A lower bound worked in full for phosphinophosphaethyne (H₂PCP) with P–H at 1.7 Å, (4e, 4o)

The model geometry is Cs, with these bond lengths in Å: C–P1 1.55; C–P2 1.77; P2–H1, P2–H2 1.39. Angles: P1–C–P2 180°, H1–P2–C 100°, H1–P2–H2 97°. From there P2–H1 and P2–H2 are set to 1.7 Å, the pieces moving rigidly. H is the Coulomb Hamiltonian of 4 electrons in the 4 natural orbitals of a ¹A′ CASSCF/cc-pVDZ solution, with 17 inner orbitals (14 a′, 3 a″) kept full.

Orbitals (Cs labels; main atomic weights):
1 (a′): σ(P–H); P2 3p 48%, H 1s 45%
2 (a″): σ(P–H); H 1s 53%, P2 3p 44%
3 (a′): σ*(P–H); H 1s 53%, P2 3p 32%
4 (a″): σ*(P–H); P2 3p 49%, H 1s 46%

With E_pq = Σ_σ a†_pσ a_qσ, and leaving out the constant energy of the nuclei and inner orbitals, H = Σ h_pq E_pq + ½ Σ (pq|rs)(E_pq E_rs − δ_qr E_ps). The integrals below, rounded to whole millihartrees (mEh), define this finite model, whose lower bounds say nothing about the continuum. Those not related to them by permutation symmetry are zero.
h₁₁ = −1556, h₂₂ = −1512, h₃₃ = −1149, h₄₄ = −1080, h₁₃ = −49, h₂₄ = 2
(11|11) = 399, (22|22) = 392, (33|33) = 437, (44|44) = 400, (11|22) = 380, (11|33) = 406, (11|44) = 370, (22|33) = 392, (22|44) = 384, (33|44) = 394
(12|12) = 109, (13|13) = 87, (14|14) = 52, (23|23) = 72, (24|24) = 88, (34|34) = 110
(11|13) = 11, (11|24) = 18, (12|14) = 53, (12|23) = −66, (12|34) = −102, (13|22) = −15, (13|24) = −72, (13|33) = −2, (13|44) = −11, (14|23) = −60, (14|34) = −61, (22|24) = 16, (23|34) = 75, (24|33) = 33, (24|44) = 5

Enclose its lowest singlet energy E by a trial state and a certificate short enough to check.

Energy bounds are rounded outwards (lower ones down, upper ones up), and floors on eigenvalues and the certificate's constant are rounded down. Gaps come from the printed energies.

The determinant Φ with occupations |2200⟩ has E₀ = 2h₁₁ + 2h₂₂ + (11|11) + (22|22) + 4(11|22) − 2(12|12) = −4043. These orthogonal functions have its spin:
E₄₂²Φ/2, with coupling to Φ (24|24) = 88, lies −2h₂₂ + 2h₄₄ − (22|22) + (44|44) − 4(11|22) + 4(11|44) + 2(12|12) − 2(14|14) = 946 above it
E₃₁²Φ/2, with coupling to Φ (13|13) = 87, lies −2h₁₁ + 2h₃₃ − (11|11) + (33|33) − 4(11|22) + 4(22|33) + 2(12|12) − 2(23|23) = 974 above it
E₃₂E₄₁Φ, with squared norm 4 and coupling to Φ −2(13|24) + 4(14|23) = −96
E₃₂²Φ/2, with coupling to Φ (23|23) = 72
E₄₁²Φ/2, with coupling to Φ (14|14) = 52
On Φ and these, H − E₀ has the lower triangle [0; 88, 946; 87, 0, 974; −96, 348, 348, 3996; 72, 110, 109, −36, 919; 52, 109, 110, −36, 0, 1011]. The coefficients 1, −0.1, −0.09, 0.04, −0.05, −0.03 give E ≤ −4043 − 26.0398/1.0279 ≤ −4068.33. Full CI, which is numerically exact, gives E ≤ −4087.815, so the correlation energy E₀ − E is 44.815 mEh.

On 4 electrons, H is a sum over pairs of K = (h + h′)/3 + v, where h and h′ act on the pair's two electrons and v is their repulsion. A singlet has on average 3 singlet and 3 triplet pairs. Each costs at least K's lowest eigenvalue for its spin (the D condition). The normalized pair 11 has 2×(−1556)/3 + 399 = −638.3, and 12 has (−1556 − 1512)/3 + 380 ± 109. Here are K's blocks, as rounded lower triangles, each with a floor on its eigenvalues that was proved by exact elimination.
Singlet 11, 13, 22, 24, 33, 44: [−638.3; −7.5, −408.7; 109.0, −93.3, −616.0; 75.0, −162.0, 23.6, −392.0; 87.0, −25.9, 72.0, 106.1, −329.0; 52.0, −86.3, 88.0, 8.0, 110.0, −320.0] ≥ −760.9
Singlet 12, 14, 23, 34: [−533.7; 71.7, −456.7; −97.3, −174.0, −423.0; −132.0, −88.3, 108.7, −239.0] ≥ −619.5
Triplet 12, 14, 23, 34: [−751.7; −34.3, −560.7; −34.7, −30.0, −567.0; −12.0, 33.7, 41.3, −459.0] ≥ −765.6
Triplet 13, 24: [−582.7; −42.0, −568.0] ≥ −618.0
So E ≥ −3×760.9 − 3×765.6 = −4579.5, a gap of 1097% of the correlation energy.

Holes give the Q condition. The full shell has the Fock elements F₁₁ = −1556 + 399 + 2×380 − 109 + 2×406 − 87 + 2×370 − 52 = 907, F₂₂ = −1512 + 392 + 2×380 − 109 + 2×392 − 72 + 2×384 − 88 = 923, F₃₃ = −1149 + 437 + 2×406 − 87 + 2×392 − 72 + 2×394 − 110 = 1403, F₄₄ = −1080 + 400 + 2×370 − 52 + 2×384 − 88 + 2×394 − 110 = 1366, F₁₃ = 35 and F₂₄ = −3, and the energy tr(h + F) = −698. Its 4 holes have −F for h and the same repulsion, and form 3 singlet and 3 triplet pairs.
Singlet 11, 13, 22, 24, 33, 44: [−205.7; −0.9, −277.0; 109.0, −93.3, −223.3; 75.0, −162.0, 24.0, −291.0; 87.0, −19.3, 72.0, 106.1, −498.3; 52.0, −86.3, 88.0, 8.5, 110.0, −510.7] ≥ −648.7
Singlet 12, 14, 23, 34: [−121.0; 72.0, −335.7; −92.7, −174.0, −311.3; −132.0, −83.7, 109.0, −419.0] ≥ −506.6
Triplet 12, 14, 23, 34: [−339.0; −34.0, −439.7; −39.3, −30.0, −455.3; −12.0, 38.3, 41.0, −639.0] ≥ −656.8
Triplet 13, 24: [−451.0; −42.0, −467.0] ≥ −501.8
So E ≥ −698 − 3×648.7 − 3×656.8 = −4614.5, a gap of 1175%.

Subtracting squares first does better. Let γ_pq = ⟨E_pq⟩ and Γ_pq,rs = Σ_στ ⟨a†_pσ a†_qτ a_sτ a_rσ⟩ = Γ_qp,sr = Γ_rs,pq in a real state, so that ⟨H⟩ = Σ h_pq γ_pq + ½ Σ (pr|qs) Γ_pq,rs. ‖B‖² is ⟨B†B⟩ summed over any spin components, P†_pq = a†_p↑a†_q↓ + a†_q↑a†_p↓ (one term if p = q), and σ_pq = a†_p σ a_q with Pauli's matrices.
s₁ = ‖P†₁₂ − 0.47P†₂₃ + 0.41P†₁₄ − 0.16P†₃₄‖² = 2.8292 − 1.1681γ₁₁ − 1.2209γ₂₂ − 0.2465γ₃₃ − 0.1937γ₄₄ + 1.0712γ₁₃ − 0.9704γ₂₄ + Γ₁₂,₁₂ + Γ₁₂,₂₁ + 0.1681Γ₁₄,₁₄ + 0.1681Γ₁₄,₄₁ + 0.2209Γ₂₃,₂₃ + 0.2209Γ₂₃,₃₂ + 0.0256Γ₃₄,₃₄ + 0.0256Γ₃₄,₄₃ + 0.82Γ₁₂,₁₄ − 0.94Γ₁₂,₂₃ − 0.94Γ₁₂,₃₂ − 0.32Γ₁₂,₃₄ + 0.82Γ₁₂,₄₁ − 0.32Γ₁₂,₄₃ − 0.3854Γ₁₄,₂₃ − 0.3854Γ₁₄,₃₂ − 0.1312Γ₁₄,₃₄ − 0.1312Γ₁₄,₄₃ + 0.1504Γ₂₃,₃₄ + 0.1504Γ₂₃,₄₃
s₂ = ‖P†₂₂ + 0.96P†₁₁ + 0.19P†₃₃ + 0.15P†₄₄‖² = 1.9802 − 0.9216γ₁₁ − γ₂₂ − 0.0361γ₃₃ − 0.0225γ₄₄ + 0.4608Γ₁₁,₁₁ + 0.5Γ₂₂,₂₂ + 0.01805Γ₃₃,₃₃ + 0.01125Γ₄₄,₄₄ + 0.96Γ₁₁,₂₂ + 0.1824Γ₁₁,₃₃ + 0.144Γ₁₁,₄₄ + 0.19Γ₂₂,₃₃ + 0.15Γ₂₂,₄₄ + 0.0285Γ₃₃,₄₄
s₃ = ‖P†₁₃ − 0.77P†₂₄ − 0.63P†₂₂ − 0.09P†₄₄‖² = 3.5908 − γ₁₁ − 0.9898γ₂₂ − γ₃₃ − 0.601γ₄₄ − 1.1088γ₂₄ + Γ₁₃,₁₃ + Γ₁₃,₃₁ + 0.19845Γ₂₂,₂₂ + 0.5929Γ₂₄,₂₄ + 0.5929Γ₂₄,₄₂ + 0.00405Γ₄₄,₄₄ − 1.26Γ₁₃,₂₂ − 1.54Γ₁₃,₂₄ − 1.54Γ₁₃,₄₂ − 0.18Γ₁₃,₄₄ + 0.9702Γ₂₂,₂₄ + 0.0567Γ₂₂,₄₄ + 0.1386Γ₂₄,₄₄
s₄ = ‖P†₂₄ + 0.84P†₁₁ − 0.76P†₁₃ + 0.14P†₃₃‖² = 3.8804 − 1.2832γ₁₁ − γ₂₂ − 0.5972γ₃₃ − γ₄₄ + 1.4896γ₁₃ + 0.3528Γ₁₁,₁₁ + 0.5776Γ₁₃,₁₃ + 0.5776Γ₁₃,₃₁ + Γ₂₄,₂₄ + Γ₂₄,₄₂ + 0.0098Γ₃₃,₃₃ − 1.2768Γ₁₁,₁₃ + 1.68Γ₁₁,₂₄ + 0.1176Γ₁₁,₃₃ − 1.52Γ₁₃,₂₄ − 0.2128Γ₁₃,₃₃ − 1.52Γ₁₃,₄₂ + 0.28Γ₂₄,₃₃
s₅ = ‖σ₃₄ − 0.97σ₁₂ + 0.84σ₄₃ − 0.81σ₂₁‖² = 1.9683γ₁₁ + 2.8227γ₂₂ + 2.1168γ₃₃ + 3γ₄₄ − 3.194Γ₁₂,₁₂ − 1.597Γ₁₂,₂₁ − 3.4112Γ₃₄,₃₄ − 1.7056Γ₃₄,₄₃ − 4.7142Γ₁₁,₂₂ + 3.2496Γ₁₃,₂₄ + 6.4992Γ₁₃,₄₂ + 3.3008Γ₁₄,₂₃ + 6.6016Γ₁₄,₃₂ − 5.04Γ₃₃,₄₄
s₆ = ‖P†₁₄ − 0.92P†₂₃ − 0.83P†₁₂ + 0.12P†₃₄‖² = 5.0994 − 1.6889γ₁₁ − 1.5353γ₂₂ − 0.8608γ₃₃ − 1.0144γ₄₄ − 1.7672γ₁₃ + 1.8808γ₂₄ + 0.6889Γ₁₂,₁₂ + 0.6889Γ₁₂,₂₁ + Γ₁₄,₁₄ + Γ₁₄,₄₁ + 0.8464Γ₂₃,₂₃ + 0.8464Γ₂₃,₃₂ + 0.0144Γ₃₄,₃₄ + 0.0144Γ₃₄,₄₃ − 1.66Γ₁₂,₁₄ + 1.5272Γ₁₂,₂₃ + 1.5272Γ₁₂,₃₂ − 0.1992Γ₁₂,₃₄ − 1.66Γ₁₂,₄₁ − 0.1992Γ₁₂,₄₃ − 1.84Γ₁₄,₂₃ − 1.84Γ₁₄,₃₂ + 0.24Γ₁₄,₃₄ + 0.24Γ₁₄,₄₃ − 0.2208Γ₂₃,₃₄ − 0.2208Γ₂₃,₄₃
s₇ = ‖E₂₄ − 0.73E₁₃ + 0.21E₄₂ − 0.21E₃₁‖² = 0.0441γ₁₁ + 0.0441γ₂₂ + 0.5329γ₃₃ + γ₄₄ + 0.577Γ₁₃,₃₁ + 1.0441Γ₂₄,₄₂ + 0.3066Γ₁₁,₃₃ − 0.7266Γ₁₂,₃₄ − 1.5482Γ₁₄,₃₂ + 0.42Γ₂₂,₄₄
s₈ = ‖E₁₃ + 0.74E₂₄ + 0.07E₃₁‖² = 0.0049γ₁₁ + γ₃₃ + 0.5476γ₄₄ + 1.0049Γ₁₃,₃₁ + 0.5476Γ₂₄,₄₂ + 0.14Γ₁₁,₃₃ + 0.1036Γ₁₂,₃₄ + 1.48Γ₁₄,₃₂
s₉ = ‖P†₂₃ + 0.98P†₁₄ + 0.07P†₁₂ − 0.02P†₃₄‖² = 3.9314 − 0.9653γ₁₁ − 1.0049γ₂₂ − 1.0004γ₃₃ − 0.9608γ₄₄ − 0.1008γ₁₃ − 0.0972γ₂₄ + 0.0049Γ₁₂,₁₂ + 0.0049Γ₁₂,₂₁ + 0.9604Γ₁₄,₁₄ + 0.9604Γ₁₄,₄₁ + Γ₂₃,₂₃ + Γ₂₃,₃₂ + 0.0004Γ₃₄,₃₄ + 0.0004Γ₃₄,₄₃ + 0.1372Γ₁₂,₁₄ + 0.14Γ₁₂,₂₃ + 0.14Γ₁₂,₃₂ − 0.0028Γ₁₂,₃₄ + 0.1372Γ₁₂,₄₁ − 0.0028Γ₁₂,₄₃ + 1.96Γ₁₄,₂₃ + 1.96Γ₁₄,₃₂ − 0.0392Γ₁₄,₃₄ − 0.0392Γ₁₄,₄₃ − 0.04Γ₂₃,₃₄ − 0.04Γ₂₃,₄₃

In ⟨H⟩ − 166.9s₁ − 181.6s₂ − 89s₃ − 51s₄ − 15s₅ − 27.9s₆ − 35s₇ − 16.6s₈ − 5s₉, these coefficients change:
constant: −2.8292×166.9 − 1.9802×181.6 − 3.5908×89 − 3.8804×51 − 5.0994×27.9 − 3.9314×5 ≥ −1511.21
γ₁₁: −1556 + 1.1681×166.9 + 0.9216×181.6 + 89 + 1.2832×51 − 1.9683×15 + 1.6889×27.9 − 0.0441×35 − 0.0049×16.6 + 0.9653×5 ≈ −1018.44
γ₂₂: −1512 + 1.2209×166.9 + 181.6 + 0.9898×89 + 51 − 2.8227×15 + 1.5353×27.9 − 0.0441×35 + 1.0049×5 ≈ −983.56
γ₃₃: −1149 + 0.2465×166.9 + 0.0361×181.6 + 89 + 0.5972×51 − 2.1168×15 + 0.8608×27.9 − 0.5329×35 − 16.6 + 1.0004×5 ≈ −1019.83
γ₄₄: −1080 + 0.1937×166.9 + 0.0225×181.6 + 0.601×89 + 51 − 3×15 + 1.0144×27.9 − 35 − 0.5476×16.6 + 0.9608×5 ≈ −995.08
γ₁₃: −98 − 1.0712×166.9 − 1.4896×51 + 1.7672×27.9 + 0.1008×5 ≈ −302.94
γ₂₄: 4 + 0.9704×166.9 + 1.1088×89 − 1.8808×27.9 + 0.0972×5 ≈ 212.65
Γ₁₁,₁₁: 199.5 − 0.4608×181.6 − 0.3528×51 ≈ 97.83
Γ₁₂,₁₂: 380 − 166.9 + 3.194×15 − 0.6889×27.9 − 0.0049×5 ≈ 241.77
Γ₁₂,₂₁: 109 − 166.9 + 1.597×15 − 0.6889×27.9 − 0.0049×5 ≈ −53.19
Γ₁₃,₁₃: 406 − 89 − 0.5776×51 ≈ 287.54
Γ₁₃,₃₁: 87 − 89 − 0.5776×51 − 0.577×35 − 1.0049×16.6 ≈ −68.33
Γ₁₄,₁₄: 370 − 0.1681×166.9 − 27.9 − 0.9604×5 ≈ 309.24
Γ₁₄,₄₁: 52 − 0.1681×166.9 − 27.9 − 0.9604×5 ≈ −8.76
Γ₂₂,₂₂: 196 − 0.5×181.6 − 0.19845×89 ≈ 87.54
Γ₂₃,₂₃: 392 − 0.2209×166.9 − 0.8464×27.9 − 5 ≈ 326.52
Γ₂₃,₃₂: 72 − 0.2209×166.9 − 0.8464×27.9 − 5 ≈ 6.52
Γ₂₄,₂₄: 384 − 0.5929×89 − 51 ≈ 280.23
Γ₂₄,₄₂: 88 − 0.5929×89 − 51 − 1.0441×35 − 0.5476×16.6 ≈ −61.4
Γ₃₃,₃₃: 218.5 − 0.01805×181.6 − 0.0098×51 ≈ 214.72
Γ₃₄,₃₄: 394 − 0.0256×166.9 + 3.4112×15 − 0.0144×27.9 − 0.0004×5 ≈ 440.49
Γ₃₄,₄₃: 110 − 0.0256×166.9 + 1.7056×15 − 0.0144×27.9 − 0.0004×5 ≈ 130.91
Γ₄₄,₄₄: 200 − 0.01125×181.6 − 0.00405×89 ≈ 197.6
Γ₁₁,₁₃: 22 + 1.2768×51 ≈ 87.12
Γ₁₁,₂₂: 109 − 0.96×181.6 + 4.7142×15 ≈ 5.38
Γ₁₁,₂₄: 106 − 1.68×51 = 20.32
Γ₁₁,₃₃: 87 − 0.1824×181.6 − 0.1176×51 − 0.3066×35 − 0.14×16.6 ≈ 34.82
Γ₁₁,₄₄: 52 − 0.144×181.6 ≈ 25.85
Γ₁₂,₁₄: 36 − 0.82×166.9 + 1.66×27.9 − 0.1372×5 = −55.23
Γ₁₂,₂₃: −132 + 0.94×166.9 − 1.5272×27.9 − 0.14×5 ≈ −18.42
Γ₁₂,₃₂: −30 + 0.94×166.9 − 1.5272×27.9 − 0.14×5 ≈ 83.58
Γ₁₂,₃₄: −144 + 0.32×166.9 + 0.1992×27.9 + 0.7266×35 − 0.1036×16.6 + 0.0028×5 ≈ −61.31
Γ₁₂,₄₁: 106 − 0.82×166.9 + 1.66×27.9 − 0.1372×5 = 14.77
Γ₁₂,₄₃: −120 + 0.32×166.9 + 0.1992×27.9 + 0.0028×5 ≈ −61.02
Γ₁₃,₂₂: −132 + 1.26×89 = −19.86
Γ₁₃,₂₄: −204 + 1.54×89 + 1.52×51 − 3.2496×15 ≈ −38.16
Γ₁₃,₃₃: −4 + 0.2128×51 ≈ 6.85
Γ₁₃,₄₂: −120 + 1.54×89 + 1.52×51 − 6.4992×15 ≈ −2.91
Γ₁₃,₄₄: −122 + 0.18×89 = −105.98
Γ₁₄,₂₃: −204 + 0.3854×166.9 − 3.3008×15 + 1.84×27.9 − 1.96×5 ≈ −147.65
Γ₁₄,₃₂: −144 + 0.3854×166.9 − 6.6016×15 + 1.84×27.9 + 1.5482×35 − 1.48×16.6 − 1.96×5 ≈ −107.55
Γ₁₄,₃₄: −22 + 0.1312×166.9 − 0.24×27.9 + 0.0392×5 ≈ −6.6
Γ₁₄,₄₃: −122 + 0.1312×166.9 − 0.24×27.9 + 0.0392×5 ≈ −106.6
Γ₂₂,₂₄: 32 − 0.9702×89 ≈ −54.35
Γ₂₂,₃₃: 72 − 0.19×181.6 ≈ 37.5
Γ₂₂,₄₄: 88 − 0.15×181.6 − 0.0567×89 − 0.42×35 ≈ 41.01
Γ₂₃,₃₄: 150 − 0.1504×166.9 + 0.2208×27.9 + 0.04×5 ≈ 131.26
Γ₂₃,₄₃: 66 − 0.1504×166.9 + 0.2208×27.9 + 0.04×5 ≈ 47.26
Γ₂₄,₃₃: 150 − 0.28×51 = 135.72
Γ₂₄,₄₄: 10 − 0.1386×89 ≈ −2.34
Γ₃₃,₄₄: 110 − 0.0285×181.6 + 5.04×15 ≈ 180.42
Sharing each, unrounded, among its equal moments gives new integrals, and a new K.
Singlet 11, 13, 22, 24, 33, 44: [−483.31; −9.80, −460.22; 5.38, −14.04, −480.63; 14.37, −20.54, 11.69, −440.72; 34.82, −66.56, 37.50, 95.97, −250.44; 25.85, −74.94, 41.01, 48.47, 180.42, −268.19] ≥ −488.51
Singlet 12, 14, 23, 34: [−478.76; 15.21, −370.69; −17.91, −127.60, −334.76; −61.16, −107.09, 124.70, −100.24] ≥ −488.43
Triplet 12, 14, 23, 34: [−372.38; 0.44, −353.17; −0.51, −20.05, −347.80; −0.14, −0.49, 6.56, −362.05] ≥ −372.40
Triplet 13, 24: [−323.55; −17.63, −317.91] ≥ −338.59
So E ≥ −1511.21 − 3×488.51 − 3×372.40 = −4093.94, a gap of 14%, and with the short trial state −4093.94 ≤ E ≤ −4068.33.

What each square buys, with the weights optimized afresh each time:
square | E ≥ with those up to it | E ≥ with all but it
s₁ | −4335 | −4353
s₂ | −4177.4 | −4295
s₃ | −4147.5 | −4149.1
s₄ | −4124.9 | −4129.8
s₅ | −4119.8 | −4121.9
s₆ | −4108.2 | −4116.7
s₇ | −4094.5 | −4108.2
s₈ | −4093.7 | −4094.5
s₉ | −4093.7 | −4093.7

A semidefinite program over all squares of aa, a†a† and a†a (DQG) certifies −4088.629 (a gap of 1.8%, in 0.03 s). Adding T1 and T2′, the sums of two squares of cubic operators whose three-electron terms cancel, gives −4087.816 (within 0.002 mEh).